The lowest level of charges 5 and 4 in a plane at R = 0.22, by local energies

In atomic units and in the 2D continuum, one electron has h = −∇²/2 − 5/r₁ − 4/r₂, with the two centres fixed 0.22 apart. Bound its lowest energy E.

Final and intermediate bounds are rounded outwards (lower ones down, upper ones up), with their coefficients and those of P rounded in the safe direction. Gaps come from the printed bounds.

1. The united atom. Giving the centres 5/9 and 4/9 of the kinetic energy makes h an average of two atoms of charge 9, whose lowest level here has n = 1/2: E ≥ −9²/(1/2) = −162.

2. Separation. Put ξ = (r₁ + r₂)/0.22, η = (r₂ − r₁)/0.22, x = (1 − η)/2 and ψ = (ξ + c)^σ·e^(βη − pξ)P(x), with σ = 1.98/(2p) − 1/2. Then hψ/ψ + 2p²/0.22² = (GP/P − f)/(2r₁r₂), where y = 1/(ξ + c),
f = σ[2pc + σ − 2(p(c² − 1) + c(σ − 1/2))y + (σ − 1)(c² − 1)y²] and GP = x(1 − x)(4(p² − β²)P + 4βP′ − P″) + (1 − 2x)((β − 0.22)P − (1/2)P′).
By Barta's inequality, P > 0 and GP ≥ P·max f prove that h is at least −2p²/R², with R the distance between the centres. P comes from the power series, and a polynomial is nonnegative on [0, 1] if its coefficients' running sums are.
At p = 1.6, σ = 1.98/3.2 − 1/2 = 0.11875, and c = 1 gives f ≤ 0.40 + 0.10y ≤ 0.45 for 0 < y ≤ 1/2.
With β = 0.5, P = 1 − 0.4x + 2.5x² has GP − 0.45P = 0.03 + 0.048x + 7.663x² + 15.396x³ − 23.1x⁴, with running sums 0.03, 0.078, 7.741, 23.137, 0.037.
So E ≥ −2·1.6²/0.22² = −12800/121 ≥ −105.786.
At p = 1.39, σ = 1.98/2.78 − 1/2 ≈ 0.21223, and c = 1 gives f ≤ 0.636 + 0.123y ≤ 0.698 for 0 < y ≤ 1/2.
With β = 0.5, P = 1 − 0.84x + 1.33x² − 0.02x³ + 0.58x⁴ has GP − 0.698P = 0.002 + 0.00952x + 0.004204x² + 0.124188x³ + 4.72542x⁴ − 0.92776x⁵ − 3.902472x⁶, with running sums 0.002, 0.01152, 0.015724, 0.139912, 4.865332, 3.937572, 0.0351.
So E ≥ −2·1.39²/0.22² = −19321/242 ≥ −79.839.
At p = 1.348, σ = 1.98/2.696 − 1/2 ≈ 0.23442, and c = 1.08 gives f ≤ 0.7376 + 0.0294y − 0.0298y² ≤ 0.7449 for 0 < y ≤ 1/2.08.
With β = 0.5, P = 1 − 0.93x + 1.116x² − 0.175x³ + 0.371x⁴ + 0.079x⁵ + 0.09x⁶ has GP − 0.7449P = 0.0001 + 0.002773x + 0.00442872x² − 0.001423364x³ + 0.009497044x⁴ + 0.005068036x⁵ + 1.613541528x⁶ − 1.061447424x⁷ − 0.56415744x⁸, with running sums 0.0001, 0.002873, 0.00730172, 0.005878356, 0.0153754, 0.020443436, 1.633984964, 0.57253754, 0.0083801.
So E ≥ −2·1.348²/0.22² ≥ −75.087.

3. The reverse inequality. If GP ≤ fP everywhere, ψ is a trial state with energy at most −2p²/0.22². With c = 1.08, p = 1.324 gives f ≥ 0.76985 + 0.02583y − 0.03102y² ≥ 0.7698.
With β = 0.5, P = 1 − 0.9796x + 0.9977x² − 0.2534x³ + 0.2615x⁴ + 0.0129x⁵ + 0.0395x⁶ + 0.0054x⁷ has GP − 0.7698P = −0.00018792x + 0.0000373816x² − 0.0000589008x³ − 0.0015217944x⁴ − 0.0012290504x⁵ + 0.0001695656x⁶ + 0.0013517264x⁷ − 0.2836299264x⁸ − 0.0324642816x⁹, with running sums 0, −0.00018792, −0.0001505384, −0.0002094392, −0.0017312336, −0.002960284, −0.0027907184, −0.001438992, −0.2850689184, −0.3175332.
So E ≤ −2·1.324²/0.22² ≤ −72.437.

Result: −75.087 ≤ E ≤ −72.437. Relative to the trial state's total binding, 72.437, the gaps are 124% (united atom), 46.0% (P of degree 2), 10.2% (P of degree 4) and 3.7% (P of degree 6). Numerical separation gives −74.175 (uncertified), 0.912 above the lower bound and 1.738 below the upper. At p = 1.348, the best functions of ξ and η would have max f ≈ 0.74460 and min GP/P ≈ 0.76336 (uncertified), where the proof has 0.7449 for both.
With the centres' own energy 20/0.22, the total lies between 15.822 and 18.473, at least 65.822 above the separated limit −50.

Second case. One electron has h = −∇²/2 − 5/r₁ − 4/r₂, with the two centres fixed 0.33 apart.

1. The united atom. As in the last case.

2. Separation. Put ξ = (r₁ + r₂)/0.33, η = (r₂ − r₁)/0.33, x = (1 − η)/2 and ψ = (ξ + c)^σ·e^(βη − pξ)P(x), with σ = 2.97/(2p) − 1/2. Then hψ/ψ + 2p²/0.33² = (GP/P − f)/(2r₁r₂), where y = 1/(ξ + c),
f = σ[2pc + σ − 2(p(c² − 1) + c(σ − 1/2))y + (σ − 1)(c² − 1)y²] and GP = x(1 − x)(4(p² − β²)P + 4βP′ − P″) + (1 − 2x)((β − 0.33)P − (1/2)P′).
At p = 2.4, σ = 2.97/4.8 − 1/2 = 0.11875, and c = 1 gives f ≤ 0.59 + 0.10y ≤ 0.64 for 0 < y ≤ 1/2.
With β = 0.6, P = 1 − 0.8x + 6.2x² + 2.1x³ has GP − 0.64P = 0.03 + 0.036x − 0.012x² + 151.335x³ − 104.814x⁴ − 45.36x⁵, with running sums 0.03, 0.066, 0.054, 151.389, 46.575, 1.215.
So E ≥ −2·2.4²/0.33² = −12800/121 ≥ −105.79.
At p = 2.02, σ = 2.97/4.04 − 1/2 ≈ 0.23515, and c = 1 gives f ≤ 1.006 + 0.125y ≤ 1.069 for 0 < y ≤ 1/2.
With β = 1, P = 1 − 0.8x + 2.4x² + 1.3x³ + 3.1x⁴ + 3x⁵ has GP − 1.069P = 0.001 + 0.1008x + 0.18552x² + 0.39442x³ − 0.43266x⁴ + 102.22788x⁵ − 65.25216x⁶ − 36.9648x⁷, with running sums 0.001, 0.1018, 0.28732, 0.68174, 0.24908, 102.47696, 37.2248, 0.26.
So E ≥ −2·2.02²/0.33² ≥ −74.94.
At p = 1.94, σ = 2.97/3.88 − 1/2 ≈ 0.26546, and c = 1 gives f ≤ 1.101 + 0.125y ≤ 1.164 for 0 < y ≤ 1/2.
With β = 1, P = 1 − 0.99x + 1.75x² + 0.45x³ + 1.65x⁴ + 1.41x⁵ + 1.43x⁶ has GP − 1.164P = 0.001 + 0.00346x + 0.048844x² + 0.071756x³ − 0.11382x⁴ + 0.21774x⁵ + 52.351124x⁶ − 36.015112x⁷ − 15.807792x⁸, with running sums 0.001, 0.00446, 0.053304, 0.12506, 0.01124, 0.22898, 52.580104, 16.564992, 0.7572.
So E ≥ −2·1.94²/0.33² ≥ −69.13.

3. The reverse inequality. If GP ≤ fP everywhere, ψ is a trial state with energy at most −2p²/0.33². With c = 1, p = 1.82 gives f ≥ 1.2498 + 0.1163y ≥ 1.249.
With β = 2, P = 1 + 0.85x + 0.64x² + 0.52x³ + 0.4x⁴ + 0.24x⁵ + 0.06x⁶ − 0.1x⁷ has GP − 1.249P = −0.004 − 0.00255x − 0.057x² − 0.021096x³ + 0.081648x⁴ − 0.084912x⁵ − 0.346276x⁶ − 13.127428x⁷ + 6.374064x⁸ − 0.27504x⁹, with running sums −0.004, −0.00655, −0.06355, −0.084646, −0.002998, −0.08791, −0.434186, −13.561614, −7.18755, −7.46259.
So E ≤ −2·1.82²/0.33² ≤ −60.83.

Result: −69.13 ≤ E ≤ −60.83. Relative to the trial state's total binding, 60.83, the gaps are 166% (united atom), 73.9% (P of degree 3), 23.2% (P of degree 5) and 13.6% (P of degree 6). Numerical separation gives −63.92 (uncertified). At p = 1.94, the best functions of ξ and η would have max f ≈ 1.1593 and min GP/P ≈ 1.3273 (uncertified), where the proof has 1.164 for both.
With the centres' own energy 20/0.33, the total lies between −8.53 and −0.22, at least 41.47 above the separated limit −50.